Is the ground state in a magnetic field rotationally symmetric?

(a) A particle in the plane has H = −∇² − BL + B²r²/4 + v, with L its angular momentum, B = 2 and v = 4r + 16/r. Let E(m) be its lowest energy with L = m. Without a field the ground state has m = 0. Prove or refute that it still has.
(b) As in (a), with B = 4.
(c) As in (a), with B = 10.

Bounds are rounded outwards (lower ones down, upper ones up). Differences and percentages come from the rounded numbers as printed.

(a) For ψ = rᵐe^(imθ)f(r) with m ≥ 0, f is a radial function in 2m + 2 dimensions with V = v + B²r²/4 − mB, and E(−m) = E(m) + 2mB.

For m = 4, V = r² + 4r − 8 + 16/r. The state f = e^(−a²r²/2) has ⟨rⁿ⁺²⟩/⟨rⁿ⟩ = (n + 10)/(2a²) and ⟨r⟩ = 315√π/(256a), and kinetic energy 5a². So ⟨H⟩ = 5a² + 5/a² + 315√π/(64a) − 8 + 35√π·a/8, which has a minimum near a = 1.02, and a = 1 gives E(4) ≤ 5 + 5 + 315√π/64 − 8 + 35√π/8 = 2 + 595√π/64 < 18.48.

For m = 0, V = r² + 4r + 16/r. For real W(r), integrating ‖ψ′ + Wψ‖² by parts gives H = A†A + U, with A = d/dr + W and U = V + div W − W², where div W = W′ + W/r (it is enough to treat ψ that vanish near r = 0). As A†A ≥ 0, E(0) ≥ inf U, and a number lies under U if the difference can be written with no negative term. With W = ar, U = (1 − a²)r² + 4r + 2a + 16/r, and inf U is largest near a = 0.412. For W = r/2,
  div W = 1 and W² = r²/4
  U = 3r²/4 + 4r + 1 + 16/r
  r(U − 309/16) = 3r³/4 + 4r² − 293r/16 + 16 = (3/4)r(r − 3/2)² + (25/4)(r − 8/5)² ≥ 0
so E(0) ≥ 309/16 > 19.31.

So the claim is false. Uncertified, the levels for m = 0 to 5 are 21.248, 19.699, 18.883, 18.525, 18.435 and 18.505. The proved E(0) − E(4) ≥ 19.31 − 18.48 = 0.83 is 30% of the numerical difference.

(b) For m = 5, V = 4r² + 4r − 20 + 16/r. The state f = e^(−a²r²/2) has ⟨rⁿ⁺²⟩/⟨rⁿ⟩ = (n + 12)/(2a²) and ⟨r⟩ = 693√π/(512a), and kinetic energy 6a². So ⟨H⟩ = 6a² + 24/a² + 693√π/(128a) − 20 + 63√π·a/16, which has a minimum near a = 1.38, and a = 4/3 gives E(5) ≤ 32/3 + 27/2 + 2079√π/512 − 20 + 21√π/4 < 20.67.

For m = 0, V = 4r² + 4r + 16/r. With W = ar, U = (4 − a²)r² + 4r + 2a + 16/r, and inf U is largest near a = 0.747. For W = r,
  div W = 2 and W² = r²
  U = 3r² + 4r + 2 + 16/r
  r(U − 24) = 3r³ + 4r² − 22r + 16 = 3r(r − 1)² + 10(r − 5/4)² + 3/8 ≥ 0
so E(0) ≥ 24.

So the claim is false. Uncertified, the levels for m = 0 to 5 are 27.666, 24.516, 22.678, 21.604, 20.965 and 20.586. The proved E(0) − E(5) ≥ 24 − 20.67 = 3.33 is 47% of the numerical difference.

(c) For m = 5, V = 25r² + 4r − 50 + 16/r. The state f = e^(−a²r²/2) has ⟨rⁿ⁺²⟩/⟨rⁿ⟩ = (n + 12)/(2a²) and ⟨r⟩ = 693√π/(512a), and kinetic energy 6a². So ⟨H⟩ = 6a² + 150/a² + 693√π/(128a) − 50 + 63√π·a/16, which has a minimum near a = 2.14, and a = 9/4 gives E(5) ≤ 243/8 + 800/27 + 77√π/32 − 50 + 567√π/64 < 29.98.

For m = 0, V = 25r² + 4r + 16/r. With W = ar, U = (25 − a²)r² + 4r + 2a + 16/r, and inf U is largest near a = 2.06. For W = 2r,
  div W = 4 and W² = 4r²
  U = 21r² + 4r + 4 + 16/r
  r(U − 119/3) = 21r³ + 4r² − 107r/3 + 16 = 21r(r − 2/3)² + 32(r − 45/64)² + 23/128 ≥ 0
so E(0) ≥ 119/3 > 39.66.

So the claim is false. Uncertified, the levels for m = 0 to 5 are 46.604, 39.086, 34.925, 32.413, 30.763 and 29.612. The proved E(0) − E(5) ≥ 39.66 − 29.98 = 9.68 is 57% of the numerical difference.